Where Temple's bound loses for ¹Σg⁺, ³Σu⁺ and ¹Σu⁺ in C₂¹⁰⁺ at R = 0.5 bohr

Two electrons move in the continuum around fixed nuclei: C(1) and C(2) are a distance R apart, where R = 0.5. In atomic units Ĥ = h₁ + h₂ + 1/r₁₂, with h = −∇²/2 − 6/r_C(1) − 6/r_C(2). Energies omit the nuclear repulsion, 36/0.5 = 72. The point group is D∞h, of whose rotations about the z axis only multiples of 45° are used to sort the states. In each of the sectors ¹Σg⁺ (totally symmetric), ³Σu⁺ (transforming like z) and ¹Σu⁺, the levels are E₀ ≤ E₁ ≤ …, with each multiplet counted once. How is a trial function's residual spread over kinetic energy, and what does weighting it gain?

Bounds are rounded outwards (lower ones and ρ down, upper ones up), and gaps and percentages come from the printed numbers. Gaps, w and w·m are rounded up, and shares of ‖r‖² down.

Certified lower bounds on the levels of h include −32.797 (1σg), −25.258 (1σu), −11.481 (2σg), −9.116 (2σu) and −4.874 (3σu). Their sums bound the levels of Ĥ, as the repulsion is positive. Bazley's projection, 1/r₁₂ ≥ (Q r₁₂ Q)⁻¹ with Q spanned by the pairs of 37 orbitals, restores part of it:

sector | some low configurations without repulsion | Bazley's E₀ ≥ | Bazley's E₁ ≥
¹Σg⁺ | (1σg)² −65.594, (1σu)² −50.516, 1σg 2σg −44.278 | −62.708 | −47.873
³Σu⁺ | 1σg 1σu −58.055, 1σg 2σu −41.913, 1σg 3σu −37.671 | −56.161 | −40.769
¹Σu⁺ | 1σg 1σu −58.055, 1σg 2σu −41.913, 1σg 3σu −37.671 | −54.567 | −40.683

For a normalized ψ of K symmetrized correlated Gaussians, λ = ⟨Ĥ⟩ is an upper bound and r = (Ĥ − λ)ψ is the residual. If λ < ρ ≤ E₁, then (Ĥ − E₀)(Ĥ − ρ) ≥ 0, which gives Temple's E₀ ≥ λ − ‖r‖²/(ρ − λ). Even with half its kinetic energy, h is certified to stay above −51. So with T the electrons' kinetic energy and any s > 0, Ĥ + c ≥ (T + s)/2 for c = 102 + s/2. Dividing the product by Ĥ + c discounts the residual's short wavelengths, and gives the weighted bound E₀ ≥ λ − μ(ρ + c)/(ρ − λ) for a certified μ ≥ 2⟨r|(T + s)⁻¹|r⟩. Both norms are rounded up far enough to cover the rounding of λ.

Both norms come from m(t) = ⟨r|exp(−tT)|r⟩, in which kinetic energies above about 1/t are damped: ‖r‖² = m(0), and μ must be at least 2∫exp(−st)m(t)dt over t > 0. That integrand is convex, so trapezoids overestimate it, and any μ ≥ Σ w·m will do. The weight w is exp(−st) times the lengths of the intervals beside t, with 2/s for the unbounded one. Each sector's first table has m for several bases, and that sum for the largest, all rounded up. Its second compares some smaller bases' gaps with their error, estimated by the height δ of their λ above the best one.

¹Σg⁺ has ρ = −47.88, s = 20 and c = 112:

t | m, K = 8 | m, K = 32 | m, K = 128 | w | w·m
0 | 245 | 43.8 | 7.19 | 2.00×10⁻⁷ | 1.44×10⁻⁶
2×10⁻⁷ | not computed | not computed | 0.277 | 1.00×10⁻⁶ | 2.77×10⁻⁷
1×10⁻⁶ | not computed | not computed | 0.0794 | 4.80×10⁻⁶ | 3.82×10⁻⁷
5×10⁻⁶ | not computed | 6.02 | 0.0244 | 1.90×10⁻⁵ | 4.64×10⁻⁷
2×10⁻⁵ | 111 | 2.55 | 0.00879 | 9.50×10⁻⁵ | 8.36×10⁻⁷
0.0001 | 49.3 | 0.706 | 0.00306 | 0.000480 | 1.47×10⁻⁶
0.0005 | 18.6 | 0.189 | 0.000967 | 0.00189 | 1.83×10⁻⁶
0.002 | 4.93 | 0.0552 | 0.000242 | 0.00913 | 2.21×10⁻⁶
0.01 | 0.757 | 0.00672 | 2.43×10⁻⁵ | 0.0393 | 9.55×10⁻⁷
0.05 | 0.0785 | 0.000406 | 1.01×10⁻⁶ | 0.0516 | 5.22×10⁻⁸

The sum is at most 9.92×10⁻⁶. With μ = 9.92×10⁻⁶ and λ = −62.5158169 the gap is 9.92×10⁻⁶·64.12/14.6358169 ≤ 0.0000435, against Temple's 7.19/14.6358169 ≤ 0.492. So E₀ ∈ [−62.5158604, −62.5158169].

K | λ | δ | ‖r‖² | μ | Temple gap/δ | weighted gap/δ
2 | −61.363 | 1.15 | 601 | 1.91 | 39 | 7.9
4 | −62.219 | 0.297 | 448 | 0.647 | 105 | 9.7
8 | −62.450 | 0.0658 | 245 | 0.154 | 256 | 10
16 | −62.5080 | 0.00782 | 124 | 0.0211 | 1084 | 12
32 | −62.51508 | 0.000737 | 43.8 | 0.00207 | 4061 | 12

³Σu⁺ has ρ = −40.77, s = 20 and c = 112:

t | m, K = 8 | m, K = 32 | m, K = 128 | w | w·m
0 | 218 | 42.9 | 6.94 | 5.00×10⁻⁸ | 3.47×10⁻⁷
5×10⁻⁸ | not computed | not computed | 0.892 | 2.00×10⁻⁷ | 1.79×10⁻⁷
2×10⁻⁷ | not computed | not computed | 0.231 | 9.50×10⁻⁷ | 2.20×10⁻⁷
1×10⁻⁶ | not computed | 11.0 | 0.0539 | 4.80×10⁻⁶ | 2.59×10⁻⁷
5×10⁻⁶ | not computed | 4.02 | 0.0163 | 1.90×10⁻⁵ | 3.10×10⁻⁷
2×10⁻⁵ | 69.7 | 1.71 | 0.00595 | 9.50×10⁻⁵ | 5.66×10⁻⁷
0.0001 | 25.8 | 0.403 | 0.00216 | 0.000480 | 1.04×10⁻⁶
0.0005 | 11.0 | 0.106 | 0.000736 | 0.00189 | 1.40×10⁻⁶
0.002 | 3.22 | 0.0302 | 0.000184 | 0.00913 | 1.68×10⁻⁶
0.01 | 0.595 | 0.00500 | 1.69×10⁻⁵ | 0.0393 | 6.65×10⁻⁷
0.05 | 0.0749 | 0.000357 | 1.17×10⁻⁶ | 0.0516 | 6.04×10⁻⁸

The sum is at most 6.73×10⁻⁶. With μ = 6.73×10⁻⁶ and λ = −56.1197293 the gap is 6.73×10⁻⁶·71.23/15.3497293 ≤ 0.0000313, against Temple's 6.94/15.3497293 ≤ 0.453. So E₀ ∈ [−56.1197606, −56.1197293].

K | λ | δ | ‖r‖² | μ | Temple gap/δ | weighted gap/δ
2 | −55.230 | 0.890 | 785 | 1.81 | 61 | 10
4 | −55.845 | 0.275 | 500 | 0.588 | 121 | 10
8 | −56.074 | 0.0457 | 218 | 0.101 | 312 | 10
16 | −56.1141 | 0.00563 | 130 | 0.0137 | 1505 | 11
32 | −56.11927 | 0.000459 | 42.9 | 0.00122 | 6089 | 12

¹Σu⁺ has ρ = −40.69, s = 20 and c = 112:

t | m, K = 8 | m, K = 32 | m, K = 128 | w | w·m
0 | 209 | 52.0 | 7.43 | 2.00×10⁻⁷ | 1.49×10⁻⁶
2×10⁻⁷ | not computed | not computed | 0.493 | 1.00×10⁻⁶ | 4.93×10⁻⁷
1×10⁻⁶ | not computed | not computed | 0.132 | 4.80×10⁻⁶ | 6.34×10⁻⁷
5×10⁻⁶ | not computed | 6.16 | 0.0328 | 1.90×10⁻⁵ | 6.24×10⁻⁷
2×10⁻⁵ | 71.4 | 2.60 | 0.0101 | 9.50×10⁻⁵ | 9.60×10⁻⁷
0.0001 | 28.7 | 0.849 | 0.00290 | 0.000480 | 1.40×10⁻⁶
0.0005 | 13.5 | 0.229 | 0.000914 | 0.00189 | 1.73×10⁻⁶
0.002 | 4.59 | 0.0632 | 0.000271 | 0.00913 | 2.48×10⁻⁶
0.01 | 0.828 | 0.00899 | 3.42×10⁻⁵ | 0.0393 | 1.35×10⁻⁶
0.05 | 0.0756 | 0.000548 | 3.02×10⁻⁶ | 0.0516 | 1.56×10⁻⁷

The sum is at most 1.14×10⁻⁵. With μ = 1.14×10⁻⁵ and λ = −54.1766932 the gap is 1.14×10⁻⁵·71.31/13.4866932 ≤ 0.0000603, against Temple's 7.43/13.4866932 ≤ 0.551. So E₀ ∈ [−54.1767535, −54.1766932].

K | λ | δ | ‖r‖² | μ | Temple gap/δ | weighted gap/δ
1 | −50.640 | 3.54 | 885 | 6.39 | 25 | 13
2 | −53.250 | 0.927 | 731 | 1.79 | 63 | 11
4 | −53.897 | 0.280 | 478 | 0.580 | 129 | 11
8 | −54.117 | 0.0597 | 209 | 0.129 | 261 | 11

At most 2.72 m(t) of ‖r‖² can lie at kinetic energies T < 1/t, so the rest lies higher. That share is shown for the largest basis, using a lower bound on its ‖r‖². The table also gives the factors by which the error and the two norms fall as K grows, and the enclosure's width relative to the ionization energy (the ion's ground energy, from a separate trial function, less this level's upper bound: −32.792 + 62.515 = 29.723 for ¹Σg⁺, −32.792 + 56.119 = 23.327 for ³Σu⁺, −32.792 + 54.176 = 21.384 for ¹Σu⁺).

sector | share of ‖r‖² | K | δ falls by | μ by | ‖r‖² by | width | seconds for the largest basis
¹Σg⁺ | 1 − 2.72·0.277/7.17 ≥ 89% at T > 5000000 | 8 → 32 | 89 | 74 | 5.6 | 0.00015% | 14
³Σu⁺ | 1 − 2.72·0.231/6.92 ≥ 90% at T > 5000000 | 8 → 32 | 100 | 83 | 5.1 | 0.00013% | 15
¹Σu⁺ | 1 − 2.72·0.493/7.41 ≥ 81% at T > 5000000 | 2 → 8 | 16 | 14 | 3.5 | 0.00028% | 14